Density inequalities against level counting for Fm

In atomic units and in the continuum, 100 electrons around a fixed charge 100 have H = Σ (pᵢ²/2 − 100/rᵢ) + Σ 1/rᵢⱼ, with 4950 pairs. Bound the lowest energy E.

Final and intermediate bounds are rounded outwards (lower ones down, upper ones up) unless marked ≈, with the constant K rounded down. Gaps come from the printed bounds.

1. No repulsion. The kinetic energy at density ρ is at least K∫ρ^(5/3) (Lieb–Thirring), with K = 2.23 (Frank, Hundertmark, Jex and Nam), and Kρ^(5/3) − Wρ ≥ −cW₊^(5/2) with c = 0.4(0.6/K)^(3/2). Here c ≤ 0.0559. Write 100/r = W + 100/0.44, so that W > 0 only for r < 0.44 and ∫W₊^(5/2) = (5π²/4)·100^(5/2)·√0.44 ≤ 818400. Then E ≥ −0.0559·818400 − 100·100/0.44 ≥ −68480.

2. Screening. By Lieb and Oxford, Σ 1/rᵢⱼ averages at least the Hartree energy D less 1.68∫ρ^(4/3). Since 1.68ρ^(4/3) ≤ 0.06ρ^(5/3) + 0.84²ρ/0.06, that costs 0.84²·100/0.06 = 1176 and leaves K = 2.17, with c ≤ 0.0582. By convexity D ≥ ∫ρu/r − ½∫u′²dr for any u(r) with u(0) = 0.
Take u = 100 − 100(1 − x)² for x = r/0.4 below 1, and u = 100 beyond. Then (100 − u)/r = W, with W = 100(1 − x)²/r inside and W = 0 outside.
½∫u′²dr = (100²·4/3)/0.8 ≤ 16670 and ∫W₊^(5/2) = 4π·(512/693)·100^(5/2)·√0.4 ≤ 587200, so
E ≥ −0.0582·587200 − 16670 − 1176 ≥ −52030.
With u = 100 − 100e^(−6.5r) the potential left over has rW = 100e^(−6.5r).
½∫u′²dr = 100²·6.5/4 = 16250 and ∫W₊^(5/2) = 4π·100^(5/2)·√(π/16.25) ≤ 552600, so
E ≥ −0.0582·552600 − 16250 − 1176 ≥ −49590.

3. Counting levels instead. Without repulsion the electrons fill the shells −5000/n² as 2, 8, 18, 32, 40, and E ≥ −5000·(2 + 8/4 + 18/9 + 32/16 + 40/25) = −48000.

4. A trial state. For this bound, take the filling 1s² 2p⁶ 2s² 3d¹⁰ 3s² 3p⁶ 4f¹⁴ 4s² 4p⁶ 4d¹⁰ 5g¹⁸ 5s² 5p⁶ 5d¹⁰ 5f⁴, which needn't be the atom's own. Average over determinants and drop exchange. By Newton's theorem each pair repels by at most ⟨1/r⟩ of its later member, so each subshell sees a point charge Z* and can be hydrogenic. Within a nodeless one there is a further factor 1 − C(4n, 2n)/16ⁿ, at most 5/8 for 1s, 0.73 for 2p, 0.78 for 3d, 0.81 for 4f and 0.83 for 5g. Some combination of hydrogenic 4f and 5f is orthogonal to the 4f already chosen, and serves as 5f with energy at most −Z*²/50; likewise for 2s, 3s, 3p, 4s, 4p, 4d, 5s, 5p and 5d.
1s²: Z* = 100 − 5/16 = 99.6875, energy −2·99.6875²/2 ≤ −9937
2p⁶: Z* = 100 − 2 − 2.5·0.73 = 96.175, energy −6·96.175²/8 ≤ −6937
2s²: Z* = 100 − 8 − 0.5 = 91.5, energy −2·91.5²/8 ≤ −2093
3d¹⁰: Z* = 100 − 10 − 4.5·0.78 = 86.49, energy −10·86.49²/18 ≤ −4155
3s²: Z* = 100 − 20 − 0.5 = 79.5, energy −2·79.5²/18 ≤ −702
3p⁶: Z* = 100 − 22 − 2.5 = 75.5, energy −6·75.5²/18 ≤ −1900
4f¹⁴: Z* = 100 − 28 − 6.5·0.81 = 66.735, energy −14·66.735²/32 ≤ −1948
4s²: Z* = 100 − 42 − 0.5 = 57.5, energy −2·57.5²/32 ≤ −206
4p⁶: Z* = 100 − 44 − 2.5 = 53.5, energy −6·53.5²/32 ≤ −536
4d¹⁰: Z* = 100 − 50 − 4.5 = 45.5, energy −10·45.5²/32 ≤ −646
5g¹⁸: Z* = 100 − 60 − 8.5·0.83 = 32.945, energy −18·32.945²/50 ≤ −390
5s²: Z* = 100 − 78 − 0.5 = 21.5, energy −2·21.5²/50 ≤ −18
5p⁶: Z* = 100 − 80 − 2.5 = 17.5, energy −6·17.5²/50 ≤ −36
5d¹⁰: Z* = 100 − 86 − 4.5 = 9.5, energy −10·9.5²/50 ≤ −18
5f⁴: Z* = 100 − 96 − 1.5 = 2.5, energy −4·2.5²/50 = −0.5
The sum is −29522.5, and rounding up, E ≤ −29520.

Result: −48000 ≤ E ≤ −29520. Relative to the trial state's total binding, 29520, the gaps are 132% (Lieb–Thirring), 76.3% (quadratic screening), 68.0% (exponential screening) and 62.6% (bare shells). A numerical mean field gives −31280 (uncertified), 16720 above the lower bound and 1760 below the upper. Steps 1 and 3 bound the same operator, and step 1 is 20480 lower. With its radius retuned it scales as 1/K, so the semiclassical K = 2.871 would give −68480·2.23/2.871 ≈ −53200. Screening wins back 18890, which is less than that loss of 20480.